The order of 2 forms of ClHSi, by two-sided energy bounds

A. HSiCl lies in the yz plane, with z pointing from Si to Cl and H on the +y side. It has Si–H = 1.54 Å, Si–Cl = 2.11 Å and ∠HSiCl = 96°. Its state is the lowest ¹A′ in Cs, from 9a′² 10a′² 11a′² 3a″² 12a′² 13a′².
B. HSiCl lies in the yz plane, with z pointing from Si to Cl and H on the +y side. It has Si–H = 1.50 Å, Si–Cl = 2.08 Å and ∠HSiCl = 116°. Its state is the lowest ³A″ in Cs, from 9a′² 10a′² 11a′² 3a″² 12a′² 13a′¹ 4a″¹.

At each geometry Ĥ is the Coulomb Hamiltonian of 12 electrons (20 more are frozen) in 9 orbitals: the highest occupied orbitals of restricted Hartree–Fock in cc-pVTZ, and the virtual combinations that complete the STO-3G space by largest overlap. Its rounded integrals define a finite-basis problem, not the continuum one. Bound the energy differences, in mEh, from k Lanczos steps on each Hartree–Fock (HF) determinant. Bounds are rounded outwards. Widths are taken from the printed bounds; other table entries, intermediate steps and diagnostics use unrounded values.

As exceptions, Ritz differences, bounds on differences and percentages based on them come from bounds that are already rounded. The percentage after “at least” is rounded down.

Count each spectrum from its own HF energy (−749.041 Eh for A), so that the first Lanczos element is a₁ = 0. Later diagonal elements are a_k, and off-diagonal ones b_k. β is the second level rounded down, proved by an untimed Cholesky factorization of the whole matrix with its lowest state lifted. Percentages are the largest uncertified weights of excitations.
form | HF energy | states | second level | β | largest part of b₁² | b₁ | a₂ | b₂
A | 0 | 1316 | 84% 3a″ → 4a″ | 280 | 7.9% 10a′² → 15a′² | 205.12 | 1254.16 | 521.39
B | 29.78931 | 1722 | 79% 12a′ → 13a′ | 199 | 10% 10a′ 11a′ → 15a′² | 175.24 | 1340.67 | 473.78

The lowest Ritz value U is an upper bound, and Temple's U − σ²/(β − U) a lower one. Lehmann's, the best from the same moments, is the lowest level after adding the diagonal element that makes β an eigenvalue. Take k = 2. For A, U = 1254.16/2 − √(1254.16²/4 + 205.12²) ≈ −32.70, with the residual σ = 521.39×32.70/√(205.12² + 32.70²) = 82.08, so Temple gives −32.70 − 82.08²/312.70 ≈ −54.3. Lehmann's extra element is 280 + 521.39²/(1254.16 − 280 + 205.12²/280) = 521.8, which gives −50.7. For B, U = 1340.67/2 − √(1340.67²/4 + 175.24²) ≈ −22.53, with the residual σ = 473.78×22.53/√(175.24² + 22.53²) = 60.41, so Temple gives −22.53 − 60.41²/221.53 ≈ −39.0. Lehmann's extra element is 199 + 473.78²/(1340.67 − 199 + 175.24²/199) = 372.2, which gives −37.1.

To enclose the difference between B and A (uncertified, 42.63), start from that of the HF energies, add a bound on the first one's correlation energy, and subtract the opposite bound on the second's. The correlation energies shown use Lehmann's bound:
k | ms | correlation, A | correlation, B | Ritz difference (no bound) | Temple | Lehmann | width/difference
1 | 3 | [−150.3, 0] | [−154.4, 0] | 29.8 | [−124.7, 180.1] | [−124.7, 180.1] | 7.1
2 | 6 | [−50.7, −32.6] | [−37.1, −22.5] | 39.9 | [23.3, 61.6] | [25.2, 58.0] | 0.77
3 | 8 | [−41.0, −36.4] | [−27.6, −24.5] | 41.69 | [37.5, 48.5] | [38.5, 46.3] | 0.18
4 | 9 | [−39.1, −37.4] | [−26.1, −24.9] | 42.29 | [40.3, 45.5] | [41.0, 44.0] | 0.070
6 | 12 | [−38.29, −37.96] | [−25.39, −25.19] | 42.56 | [42.12, 43.36] | [42.35, 42.89] | 0.013
8 | 16 | [−38.156, −38.077] | [−25.303, −25.249] | 42.62 | [42.459, 42.869] | [42.563, 42.697] | 0.0031
10 | 19 | [−38.128, −38.110] | [−25.284, −25.268] | 42.63 | [42.569, 42.681] | [42.615, 42.650] | 0.00082

Against the uncertified −38.12 and −25.28, the printed upper bounds at k = 4 are off by 0.72 and 0.38, which cancel to 0.34 in their difference. In the enclosure they add, along with Lehmann's 0.98 and 0.82, to 2.9 before its own rounding. The first row to prove that B lies above A is k = 2. Correlation within this space raises the difference by at least 43%.

form | largest weights (uncertified) | correlation, k = 10 | above A | kJ/mol | CCSD(T), kJ/mol
A | 96% RHF | [−38.128, −38.110] | 0 | 0 | 0
B | 98% ROHF | [−25.284, −25.268] | [42.615, 42.650] | [111.88, 111.98] | 141.6

No other symmetry of the same spin in this space falls below these bounds. The last column, uncertified, correlates the valence electrons in all of cc-pVTZ. It puts B 27% above the middle of its interval, an effect of the small space that the bounds do not cover.